The 4pπ level of NHe⁸⁺ at R = 5 bohr

An electron in ℝ³ has H = −½Δ − 7/r_A − 2/r_B in atomic units, with A and B fixed 5 apart. In ξ = (r_A+r_B)/5 and η = (r_B−r_A)/5, 4pπ has axial angular momentum m = 1, 2 nodes in ξ and no node in η. We enclose the 4pπ eigenvalue E.

Bounds are rounded outwards (lower ones down, upper ones up). Gaps and percentages come from the printed numbers, unless stated otherwise.

At R = 0 the level is the 4p state of charge 9, at −81/32. At large R, 4pπ becomes A's n = 4 parabolic state with n₁ = 2, n₂ = 0, at −49/32. The multipole series −49/32 − 2/R + 24/(7R²) − 144/(49R³) estimates −1.8176, without proof.

With E = −(2/25)p², 2r_Ar_B(H−E) splits into
X = −∂(ξ²−1)∂ + 1/(ξ²−1) + p²(ξ²−1) − 45ξ on ξ > 1 and Y = −∂(1−η²)∂ + 1/(1−η²) + p²(1−η²) − 25η on |η| < 1.
Let α be X's third eigenvalue, and β Y's lowest. Both grow with p, and they cancel at the p of 4pπ. So any p and λ with α ≥ λ ≥ −β prove E ≥ −(2/25)p², and the reverse inequalities prove the reverse.

For a lower bound take p = 4.83 and λ = 3.5, and put ν = 45/2p = 750/161 and x = 9.66(ξ−1). Expand in Laguerre functions, f = √x e^(−x/2) Σ cₖLₖ⁽¹⁾(x), whose squared norms go as the binomials C(k+1,1). X is the diagonal 19.32(k+1) − ν(ν−1) − 45, plus D†D with D = x d/dx + x/2 − 589/161, minus 4.83/(x+19.32). D†D is a sum of squares that link neighbouring k. The last term is −1/4 plus more squares, since f²x/(x+19.32) is the minimum of (f−d)² + xd²/19.32 over a second series d with coefficients dₖ. Dropping the squares that reach k ≥ 4 can only lower X − 3.5. It leaves a diagonal tail ≥ 30.8 and this form, exact in the proof and rounded here:
−46.47c₀² − 54.30c₁² − 23.50c₂² + 45.95c₃² + (3.158c₀ + 2c₁)² + 2(2.158c₁ + 3c₂)² + 3(1.158c₂ + 4c₃)² + 0.25(c₀ − d₀)² + 0.5(c₁ − d₁)² + 0.75(c₂ − d₂)² + (c₃ − d₃)² + 0.02588(d₀ − d₁)² + 0.07764(d₁ − d₂)² + 0.1553(d₂ − d₃)².
Gaussian elimination, here and below on the exact form, gives the pivots 0.276 (d₀), −36.5 (c₀), 0.601 (d₁), −39.8 (c₁), 0.973 (d₂), 2.88 (c₂), 1.13 (d₃), 27.7 (c₃). Each negative one counts an eigenvalue under λ, and with 2 negative pivots, α ≥ 3.5.

On series Σ (2l+1)uₗPₗ⁽¹⁾(η) of associated Legendre functions, Y + 3.5 has the form Σ C(l+1,2)[(2l+1)(l²+l−21.5)uₗ² + 25(l+2)(uₗ−uₗ₊₁)² + 23.3289(l+2)(l+3)(uₗ−uₗ₊₂)²/(2l+3)]. Dropping the squares that reach l ≥ 7 leaves a tail ≥ 34.5 and this symmetric 6×6 band matrix:
l | diagonal | to l+1 | to l+2 | pivot
1 | 72.49 | −75 | −55.99 | 72.5
2 | 342.5 | −300 | −200.0 | 265
3 | 1174 | −750 | −466.6 | 647
4 | 3206 | −1500 | −890.7 | 1445
5 | 5994 | −2625 | – | 2197
6 | 9112 | – | – | 1269
With no negative pivot, β ≥ −3.5 and E ≥ −(2/25)(4.83)² ≥ −1.867.

For an upper bound keep every square, but set the coefficients with k ≥ 4 or l ≥ 7 to zero, which can only raise α and β. At p = 4.75, λ = 2.5 and ν = 90/19, X − 2.5 gives
−46.45c₀² − 54.90c₁² − 25.35c₂² + 42.20c₃² + (3.237c₀ + 2c₁)² + 2(2.237c₁ + 3c₂)² + 3(1.237c₂ + 4c₃)² + 4(0.2368c₃)² + 0.25(c₀ − d₀)² + 0.5(c₁ − d₁)² + 0.75(c₂ − d₂)² + (c₃ − d₃)² + 0.02632(d₀ − d₁)² + 0.07895(d₁ − d₂)² + 0.1579(d₂ − d₃)² + 0.2632d₃²,
with pivots 0.276 (d₀), −35.9 (c₀), 0.603 (d₁), −39.7 (c₁), 0.977 (d₂), 1.92 (c₂), 1.39 (d₃), −23.4 (c₃), so α < 2.5. Y + 2.5 gives Σ C(l+1,2)[(2l+1)(l²+l−22.5)uₗ² + 25(l+2)(uₗ−uₗ₊₁)² + 22.5625(l+2)(l+3)(uₗ−uₗ₊₂)²/(2l+3)], which is about −1023 at (u₁, u₂, u₃, u₄, u₅, u₆) = (27, 18, 10, 5, 2, 1). So β < −2.5 and E < −1.805.

Keeping N Laguerre and L Legendre terms, and tuning p, gives these bounds on E. The spreads are the distances between the two bounds on α, and on β, at the true p.
N | L | α spread | β spread | lower | upper | gap/(−E) | time
0 | 0 | – | – | −3.30 | none | – | 6 ms
4 | 2 | 0.001 | 28 | −2.70 | −1.48 | 67% | 10 ms
4 | 4 | 0.001 | 9 | −2.18 | −1.77 | 22% | 10 ms
4 | 6 | 0.001 | 0.8 | −1.851 | −1.820 | 1.7% | 10 ms
4 | 8 | 0.001 | 0.01 | −1.82382 | −1.82324 | 0.032% | 6 ms
4 | 10 | 0.001 | 0.0001 | −1.823343 | −1.823286 | 0.0031% | 9 ms
5 | 10 | 7×10⁻⁶ | 0.0001 | −1.8233102 | −1.8233060 | 0.00023% | 8 ms
5 | 12 | 7×10⁻⁶ | 4×10⁻⁷ | −1.82330650 | −1.82330623 | 1.5×10⁻⁵% | 7 ms
6 | 12 | 1×10⁻⁷ | 4×10⁻⁷ | −1.823306337 | −1.823306319 | 9.9×10⁻⁷% | 9 ms
The first row, with no squares, solves 12p + 22.5/p − 506.25/p² = 68.25. With long cuts but one whole group of squares omitted, the bound is −2.23 without p²(1−η²) (22% too low), −2.12 without D†D (16% too low), −2.04 without 25(1−η) (12% too low) and −1.8253 without the differences of the dₖ (0.11% too low). The estimate −1.8176 was 0.31% too high.

Uncertified, the eigenfunctions of X and Y for 4pπ have ⟨ξ⟩ = 1.611, ⟨ξ²⟩ = 2.843, ⟨η⟩ = 0.815 and ⟨η²⟩ = 0.680. So ⟨1/r_A⟩ = (2/5)(1.611 + 0.815)/(2.843 − 0.680) = 0.449, ⟨1/r_B⟩ = (2/5)(1.611 − 0.815)/(2.843 − 0.680) = 0.147. Their unrounded values give ⟨−½Δ⟩ = 1.61 and, by the virial theorem, dE/dR = 0.042.

Changing the number of η nodes from 0, cuts that reach a gap of 0.01% before rounding give:
level | ξ, η nodes | p | N | L | E
4pπ | 2, 0 | 4.8 | 4 | 9 | [−1.8234, −1.8232]
5dπ | 2, 1 | 4.0 | 5 | 10 | [−1.2813, −1.2811]
6fπ | 2, 2 | 3.5 | 6 | 10 | [−1.0023, −1.0021]
7gπ | 2, 3 | 3.2 | 6 | 10 | [−0.83880, −0.83873]
8hπ | 2, 4 | 2.9 | 7 | 11 | [−0.68780, −0.68778]